Cutting a 12-site piece of the triangular lattice into fragments: lower bounds in the attractive Hubbard model

The sites, with one orbital each, lie on a triangular grid:

 1   2   3   4
   5   6       7   8
         9  10  11  12

The 18 nearest-neighbour bonds are 1–2–3–4, 5–6, 7–8, 9–10–11–12, 1–5, 2–5, 2–6, 3–6, 4–7, 6–9, 7–10, 7–11, 8–11 and 8–12. The Hamiltonian is H = −t Σ hᵢⱼ + U Σ nᵢ↑nᵢ↓, where hᵢⱼ = Σσ (c†ᵢσ cⱼσ + h.c.) hops along a bond. Here t = 1 and U = −4, so energies are in units of t.

We bound E₀, the lowest energy of this finite lattice model with 13 electrons, using interacting pieces of at most six sites.

Bounds are rounded outwards (lower ones down, upper ones up). Gaps and percentages come from the printed numbers.

From above, the best determinant found gives −32.203 and a Lanczos vector of spin 1/2 over 731,808 determinants gives E₀ ≤ −33.696, with a hopping energy of −14.0. For a lower bound, put xᵢ = nᵢ − 1 and qᵢ = xᵢ²/2. Since Σxᵢ = 1, the on-site terms equal −4Σqᵢ − 2, and any multiple μ(Σxᵢ − 1) can be subtracted. If H is cut into pieces, E₀ is at least the sum of their lowest eigenvalues, each taken over all electron numbers N and spins S (Anderson's bound).

Start with the stars (a site and its neighbours). A piece that lies inside a larger one is dropped. Each term is shared equally among those of the eight pieces that contain it. Here μ = 0.6, which leaves a constant of −1.4. Like pieces share a row.

piece | how many | N, S | energy ≥
−(h₁₂ + h₁₅) − (1/3)(h₂₃ + h₂₆ + h₃₆) − 0.5(h₂₅ + h₅₆) − 4q₁ − (4/3)q₂ − (q₃ + q₆) − 2q₅ − 0.6x₁ − 0.2x₂ − 0.15(x₃ + x₆) − 0.3x₅ | 2 | 6, 0 | −7.203
−(1/3)(h₂₃ + h₂₆ + h₃₆) − 0.5h₃₄ − (4/3)(q₂ + q₄) − (q₃ + q₆) − 0.2(x₂ + x₄) − 0.15(x₃ + x₆) | 2 | 4, 0 | −3.450
−(1/3)(h₂₃ + h₂₆ + h₃₆) − 0.5(h₂₅ + h₅₆ + h₆₉) − (4/3)(q₂ + q₉) − (q₃ + q₆) − 2q₅ − 0.2(x₂ + x₉) − 0.15(x₃ + x₆) − 0.3x₅ | 2 | 6, 0 | −5.089
−0.5(h₃₄ + h₄₇) − (q₃ + q₇) − (4/3)q₄ − 0.15(x₃ + x₇) − 0.2x₄ | 2 | 4, 0 | −2.666

So E₀ ≥ −1.4 − 2×7.203 − 2×3.450 − 2×5.089 − 2×2.666 = −38.216. The pieces' ground states disagree: ⟨h₂₆⟩ is 0.25 in {1, 2, 3, 5, 6} but 1.39 in {2, 3, 4, 6} (the symmetry-averaged trial state has 0.80), and ⟨q₃⟩ is 0.344 in {2, 3, 4, 6} but 0.435 in {1, 2, 3, 5, 6} (the trial state has 0.345). Moving a little of a term to the piece where it contributes the higher energy raises the sum.

The next table tunes the shares, then adds a free-electron piece that spans the whole graph (its minimum is −Σ|one-electron levels|), and then lets overlapping pieces trade terms Sᵢ·Sⱼ, xᵢxⱼ and longer hops that cancel in the sum. Each entry has its own tuned μ.

pieces | how many | sites in each | equal | tuned | free piece | trades | gap/hopping energy | seconds
bonds | 18 | 2 | −50.89 | −50.38 | −40.61 | −40.61 | 49% | 1
stars | 8 | 3–5 | −37.96 | −36.09 | −36.08 | −35.74 | 15% | 1.8
connected triples | 28 | 3 | −42.98 | −38.75 | −38.22 | −38.06 | 31% | 3.8
connected sets of four | 40 | 4 | −41.07 | −36.89 | −36.86 | −36.35 | 19% | 11
bonds with all their neighbours | 10 | 5–6 | −36.92 | −35.30 | −35.30 | −35.04 | 9.6% | 30

For the bonds with all their neighbours, the three steps remove 50%, 0% and 8% of the equal shares' gap.

Here is a whole certificate on the bonds with all their neighbours, with the shares from the column “tuned” rounded. Here μ = 0.45, which leaves a constant of −1.55. Two pieces are left with no terms. Copies are images under the symmetry (1↔12, 2↔11, 3↔10, 4↔9, 5↔8, 6↔7). A piece's slack is its mean in the symmetry-averaged trial state less its bound.

piece | copies | N, S | energy ≥ | slack
−0.1(h₁₂ + h₁₅ + h₂₆ + h₃₄ + h₃₆ + h₅₆) − 0.2h₂₃ − 0.15h₂₅ − 0.35q₁ − 0.6q₂ − 0.7q₃ − 0.45q₅ − 0.2q₆ − 0.05(x₁ + x₂ + x₃ + x₄ + x₅ + x₆) | 2 | 8, 0 | −1.685 | 0.084
−0.9(h₁₂ + h₁₅) − 0.45h₂₃ − 0.8(h₂₅ + h₅₆) − 0.75h₂₆ − 0.5h₃₆ − 0.35h₆₉ − 3.65q₁ − 3.2q₂ − 0.7q₃ − 3.45q₅ − 3.05q₆ + 0.15q₉ − 0.4(x₁ + x₅) − 0.35x₂ − 0.05(x₃ + x₉) − 0.2x₆ | 2 | 6, 0 | −9.632 | 0.332
−0.3(h₂₃ + h₃₆) − 0.05h₂₆ − 0.75h₃₄ − 0.4h₄₇ − 0.1q₂ − 2.55q₃ − 3q₄ − 0.05(x₂ + x₆) − 0.3x₃ − 0.25x₄ − 0.1x₇ | 2 | 6, 0 | −4.029 | 0.339
−0.05(h₂₃ + h₂₅) − 0.1(h₂₆ + h₃₆ + h₅₆) − 0.25h₆₉ − 0.15h₉,₁₀ − 0.1(q₂ + q₃ + q₅) − 0.75q₆ − 1.15q₉ + 0.05q₁₀ − 0.05(x₆ + x₁₀) − 0.1x₉ | 2 | 5, 1/2 | −1.586 | 0.104

So E₀ ≥ −1.55 − 2×1.685 − 2×9.632 − 2×4.029 − 2×1.586 = −35.414. The slacks of all copies add up to 1.718, which is this certificate's gap, and 39% of that lies in the piece on {2, 3, 4, 6, 7} and its image. The best entry in the table of all the cuts gives −35.04 ≤ E₀ ≤ −33.696.